Josephson array at offset charge 1/4 on the square bilayer: moment bootstrap

On the infinite square bilayer (one layer directly above the other), each site has a phase θ and an integer charge n = −i∂/∂θ. A site has 4 in-plane bonds and 1 interlayer bond. With ν = n − 1/4 and θ_ij = θ_i − θ_j,
H = ½ Σ ν_i² − ¼ Σ_in-plane cos θ_ij − ½ Σ_interlayer cos θ_ij.
Bound the ground-state energy per site, e.

Bounds and proved ranges are rounded outwards (lower ends down, upper ends up). Gaps come from the rounded bounds.

A first lower bound is an uncertainty relation. Let C + iS = ¼ Σ_in-plane exp i(θ − θ_j) + ½ exp i(θ − θ_interlayer) around a site, so that C² + S² ≤ 9/4. For A = ν − i(1/2)S, A†A ≥ 0 reads ν² ≥ ½C − ¼S². A site's energy is at least ½ν² − ½C ≥ (1/8)C² − ¼C − 9/32, so e ≥ −13/32. Using instead ν² ≥ 1/16 and C ≤ 3/2 gives −23/32.

Trial states give the upper bounds −0.2046 from a mean-field product with ⟨n⟩ = 0.24 and |⟨exp iθ⟩| = 0.76; −0.2143 from a product of clusters of 4 sites.

The bootstrap works with the moments of a large periodic lattice's ground state, which stays a ground state when averaged over the space group, complex conjugation and the global phase. Let 1 be a neighbour of site 0 across an in-plane bond and 2 be a neighbour across an interlayer bond, with a prime for another such neighbour, and average over the choices. Products are Weyl-ordered. Then
e = ½⟨ν²⟩ − ½⟨cos(θ₀ − θ₁)⟩ − ¼⟨cos(θ₀ − θ₂)⟩.
Minimizing this under constraints that the ground state obeys gives a lower bound. For any operators O, the matrix ⟨O†O′⟩ is positive (positivity), and ⟨[H, O]⟩ = 0 (stationarity). As no O can lower the energy, the matrix G(O, O′) = ½⟨O†[H, O′] + O′†[H, O]⟩ is positive too (stability). For example,
⟨[H, ν₀ exp i(θ₀ − θ₁)]⟩ = −1/8 − (3/8)⟨cos(θ₁ − θ₁′)⟩ − ¼⟨cos(θ₁ − θ₂)⟩ − ⟨ν₀ν₁ cos(θ₀ − θ₁)⟩ + ⟨ν₀² cos(θ₀ − θ₁)⟩ + (1/8)⟨cos(2θ₀ − 2θ₁)⟩ + (3/8)⟨cos(2θ₀ − θ₁ − θ₁′)⟩ + ¼⟨cos(2θ₀ − θ₁ − θ₂)⟩ = 0
⟨[H, ν₀ exp i(θ₀ − θ₂)]⟩ = −1/4 − ½⟨cos(θ₁ − θ₂)⟩ − ⟨ν₀ν₂ cos(θ₀ − θ₂)⟩ + ⟨ν₀² cos(θ₀ − θ₂)⟩ + ¼⟨cos(2θ₀ − 2θ₂)⟩ + ½⟨cos(2θ₀ − θ₁ − θ₂)⟩ = 0
G(exp(iθ), exp(iθ)) = 1/2 + ⟨ν⟩
G(exp(−iθ), exp(−iθ)) = 1/2 − ⟨ν⟩
G(exp i(θ₀ − θ₁), exp i(θ₀ − θ₁)) = 1

The first rung is positivity for the operators 1, ν₀, and ν_j and exp ±iθ_0j for the 5 neighbours j of site 0. Later rungs add stationarity and stability, which grow with the moments in use, and these groups of operators (not counting any that the first rung has):
phases (18 operators): exp iθ within two steps
far (52 operators): ν and exp iθ_ij on bonds with an end within one step
two-step (44 operators): exp iθ_ik for two-step paths ijk that contain site 0
doubles (70 operators): exp 2iθ_ij on bonds at site 0, and exp ±i(θ_ji + θ_jk) for paths ijk that contain site 0
kicks (64 operators): exp iθ_i times 1, ν_i, ν_j or exp iθ_ij, and adjoints, on the same bonds
currents (20 operators): ν_i exp ±iθ_ij there
integers: ⟨O†N(N − 1)O′⟩ is positive for phase factors O, as N = n₀ or n₀ + n_j is a whole number
Each dual certificate is checked in interval arithmetic. Its residual is controlled by a priori bounds from ⟨ν²⟩ ≤ 1.6, which holds because e is at most the energy of n = 0.

Each row keeps the earlier constraints. Where there was a choice, the first column shows the gap that each candidate would leave, and the best was taken. Gaps to −0.2143 are relative to the best trial state's gain over the state n = 0, which is 1/32 + 0.2143 ≈ 0.2456.
gap if added | added | moments | largest matrix | e ≥ | gap | seconds (other candidates excluded)
– | first rung | 23 | 17 | −0.3366 | 50% | 0.02
phases 50%, far 44%, two-step 36%, doubles 29%, kicks 24%, currents 24%, integers 50%, stationarity 50%, stability 50% | kicks | 85 | 32 | −0.2736 | 24% | 0.05
phases 24%, far 23%, two-step 23%, doubles 24%, currents 24%, integers 24%, stationarity 24%, stability 24% | far | 159 | 69 | −0.2704 | 23% | 0.1
phases 23%, two-step 21%, doubles 22%, currents 18%, integers 23%, stationarity 21%, stability 23% | currents | 232 | 89 | −0.2595 | 18% | 0.3
phases 18%, two-step 17%, doubles 15%, integers 17%, stationarity 16%, stability 18% | doubles | 654 | 159 | −0.2520 | 15% | 2
phases 15%, two-step 13%, integers 15%, stationarity 15%, stability 15% | two-step | 946 | 203 | −0.2473 | 13% | 4
phases 13%, integers 13%, stationarity 13%, stability 13% | stationarity | 946 | 203 | −0.2468 | 13% | 5
phases 13%, integers 13%, stability 13% | integers | 1236 | 203 | −0.2464 | 13% | 5
phases 13%, stability 13% | phases | 1236 | 203 | −0.2464 | 13% | 5
– | stability | 1364 | 203 | −0.2464 | 13% | 6
The last rung has 65 stationarity equations. Its gap is 18% without currents, 15% without far, 14% without two-step, 14% without doubles and still 13% without any one of stationarity, integers, kicks, phases or stability.

Some optimal moments of the first and last rungs follow. They are uncertified, and quantities at an optimum use their unrounded values. Extremizing a moment on the last rung, with the energy held below the best trial state's, proves a range for it. A dash marks a first-rung moment that isn't in e, or a range that wasn't calculated.
moment | first rung | last rung | proved range
⟨ν⟩ | – | −0.01 | −0.14 to 0.17
⟨ν²⟩ | 0.28 | 0.41 | 0.33 to 0.55
⟨cos(θ₀ − θ₁)⟩ | 0.63 | 0.59 | 0.47 to 0.65
⟨cos(θ₀ − θ₂)⟩ | 0.652 | 0.627 | –
⟨ν₀ν₁⟩ | – | −0.054 | –
⟨cos(2θ₀ − 2θ₁)⟩ | – | 0.120 | –
The mean charge ⟨n⟩ = ⟨ν⟩ + 1/4 is strictly between 0 and 1, which excludes a Mott insulator of integer filling. In all, −0.2464 ≤ e ≤ −0.2143. Fitted to the last rung's moments, the operator A ≈ ν₀ + 0.015 − 0.26i Σ_in-plane sin θ_0j − 0.39i Σ_interlayer sin θ_0j + 0.037i Σ_in-plane sin 2θ_0j + 0.054i Σ_interlayer sin 2θ_0j has ⟨A†A⟩ = 0.0085 before rounding, against 0.41 for its first term alone, so its square is a nearly tight constraint.

With kicks, far, currents, doubles and two-step added, at other Josephson couplings:
factor | e ≥ | trial state's e | ⟨ν⟩
1/4 | −0.010 | 0.024 | −0.26 to 0.26
1/2 | −0.058 | −0.021 | −0.27 to 0.27
2 | −0.747 | −0.714 | −0.26 to 0.26
4 | −1.900 | −1.853 | −0.31 to 0.31